The cost of spin 19 in Nd²²⁺

In atomic units and in the continuum, 38 electrons around a fixed charge 60 have H = Σ (pᵢ²/2 − 60/rᵢ) + Σ 1/rᵢⱼ, with 703 pairs. E is the lowest energy, and E′ the lowest with 38 spins up and 0 down (total spin 19). Bound Δ = E′ − E.

Final and intermediate bounds are rounded outwards (lower ones down, upper ones up), with their coefficients rounded in the safe direction. The percentage comes from the printed numbers.

1. Bare shells. Each spin has n² places at −1800/n². Freely filled, the shells hold 2, 8, 18, 10. At spin 19 they hold 1, 4, 9, 16, 8 up. Without repulsion,
E ≥ −1800·(2 + 8/4 + 18/9 + 10/16) = −11925,
E′ ≥ −1800·(1 + 4/4 + 9/9 + 16/16 + 8/25) = −7776.

2. Screened shells. Let v = δ/(e^(δr) − 1). Lowering the centrifugal 1/r² to v² + δv makes −60v solvable (Eckart), with levels −(60/n − nδ/2)²/2 for all ℓ < n. Once n²δ ≥ 120 a level counts as 0, which is higher. The two fillings give at least
S = −(60 − δ/2)² − 4(30 − δ)² − 9(20 − 3δ/2)² = −10800 + 840δ − 49δ²/2, if δ ≥ 15/2, which unbinds n = 4 and leaves 10 of the 38 at zero energy;
S′ = −(1/2)(60 − δ/2)² − 2(30 − δ)² − (9/2)(20 − 3δ/2)² − 8(15 − 2δ)² = −7200 + 900δ − 177δ²/4, if δ ≥ 4.8, which unbinds n = 5 and leaves 8 of the 38 at zero energy.
A cloud with potential Q(1/r − v) turns p²/2 − 60/r into Q/60 of the screened operator plus 1 − Q/60 of the bare one, and each is filled separately.

3. Onsager's inequality. The kernel (1 − e^(−μr))/r < 1/r is positive definite, and completing its square about a potential u(r)/r with u(0) = 0 gives Σ 1/rᵢⱼ ≥ Σ u(rᵢ)/rᵢ − ½∫(u′² + u″²/μ²)dr − 19μ. For u = Q(1 − rv) the integral term is Q²(δ + δ³/(5μ²))(15 − π²)/36, and (15 − π²)/36 < 1/7. The rows show each energy's best Q from a scan of integers, and one other.
Q = 38, μ = 1.6δ: E ≥ (19/30)S − (11/30)·11925 − (1444/7 + 1444/(35·1.6²) + 38·1.6/2)δ ≥ −11213 + 279.1δ − 15.52δ², at least −9959 for δ = 9.
Q = 43, μ = 1.8δ: E ≥ (43/60)S − (17/60)·11925 − (1849/7 + 1849/(35·1.8²) + 38·1.8/2)δ ≥ −11119 + 287.3δ − 17.56δ², at least −9944 for δ = 8.2.
Q = 38, μ = 1.6δ: E′ ≥ (19/30)S′ − (11/30)·7776 − (1444/7 + 1444/(35·1.6²) + 38·1.6/2)δ ≥ −7412 + 317.1δ − 28.03δ², at least −6516 for δ = 5.7.
Q = 42, μ = 1.7δ: E′ ≥ (7/10)S′ − (3/10)·7776 − (1764/7 + 1764/(35·1.7²) + 38·1.7/2)δ ≥ −7373 + 328.2δ − 30.98δ², at least −6504 for δ = 5.3.

4. Trial states. For this bound, take the fillings 1s² 2p⁶ 2s² 3d¹⁰ 3s² 3p⁶ 4f¹⁰ and 1s¹ 2p³ 2s¹ 3d⁵ 3s¹ 3p³ 4f⁷ 4s¹ 4p³ 4d⁵ 5g⁸, which needn't be the atom's own. Average over determinants and drop exchange. By Newton's theorem each pair repels by at most ⟨1/r⟩ of its later member, so each subshell sees a point charge Z* and can be hydrogenic. Within a nodeless one there is a further factor 1 − C(4n, 2n)/16ⁿ, at most 5/8 for 1s, 0.73 for 2p, 0.78 for 3d, 0.81 for 4f and 0.83 for 5g. Some combination of hydrogenic 3d and 4d is orthogonal to the 3d already chosen, and serves as 4d with energy at most −Z*²/32; likewise for 2s, 3s, 3p, 4s and 4p.
1s²: Z* = 60 − 5/16 = 59.6875, energy −2·59.6875²/2 ≤ −3562
2p⁶: Z* = 60 − 2 − 2.5·0.73 = 56.175, energy −6·56.175²/8 ≤ −2366
2s²: Z* = 60 − 8 − 0.5 = 51.5, energy −2·51.5²/8 ≤ −663
3d¹⁰: Z* = 60 − 10 − 4.5·0.78 = 46.49, energy −10·46.49²/18 ≤ −1200
3s²: Z* = 60 − 20 − 0.5 = 39.5, energy −2·39.5²/18 ≤ −173
3p⁶: Z* = 60 − 22 − 2.5 = 35.5, energy −6·35.5²/18 ≤ −420
4f¹⁰: Z* = 60 − 28 − 4.5·0.81 = 28.355, energy −10·28.355²/32 ≤ −251
The sum gives E ≤ −8635.
1s¹ (1↑, 0↓): Z* = 60, energy −60²/2 = −1800
2p³ (3↑, 0↓): Z* = 60 − 1 − 0.73 = 58.27, energy −3·58.27²/8 ≤ −1273
2s¹ (1↑, 0↓): Z* = 60 − 4 = 56, energy −56²/8 = −392
3d⁵ (5↑, 0↓): Z* = 60 − 5 − 2·0.78 = 53.44, energy −5·53.44²/18 ≤ −793
3s¹ (1↑, 0↓): Z* = 60 − 10 = 50, energy −50²/18 ≤ −138
3p³ (3↑, 0↓): Z* = 60 − 11 − 1 = 48, energy −3·48²/18 = −384
4f⁷ (7↑, 0↓): Z* = 60 − 14 − 3·0.81 = 43.57, energy −7·43.57²/32 ≤ −415
4s¹ (1↑, 0↓): Z* = 60 − 21 = 39, energy −39²/32 ≤ −47
4p³ (3↑, 0↓): Z* = 60 − 22 − 1 = 37, energy −3·37²/32 ≤ −128
4d⁵ (5↑, 0↓): Z* = 60 − 25 − 2 = 33, energy −5·33²/32 ≤ −170
5g⁸ (8↑, 0↓): Z* = 60 − 30 − 3.5·0.83 = 27.095, energy −8·27.095²/50 ≤ −117
The sum gives E′ ≤ −5657.

Result: Δ ≥ 8635 − 6504 = 2131 and Δ ≤ 9944 − 5657 = 4287. So the ground state of Nd²²⁺ has spin at most 18. The bare shells already prove this, with Δ ≥ 859. The interval from 2131 to 4287 is 52.0% as wide as the bare value of Δ, which step 1 puts at 11925 − 7776 = 4149. A numerical mean field gives −9078 and −5978, so Δ ≈ 3100 (uncertified).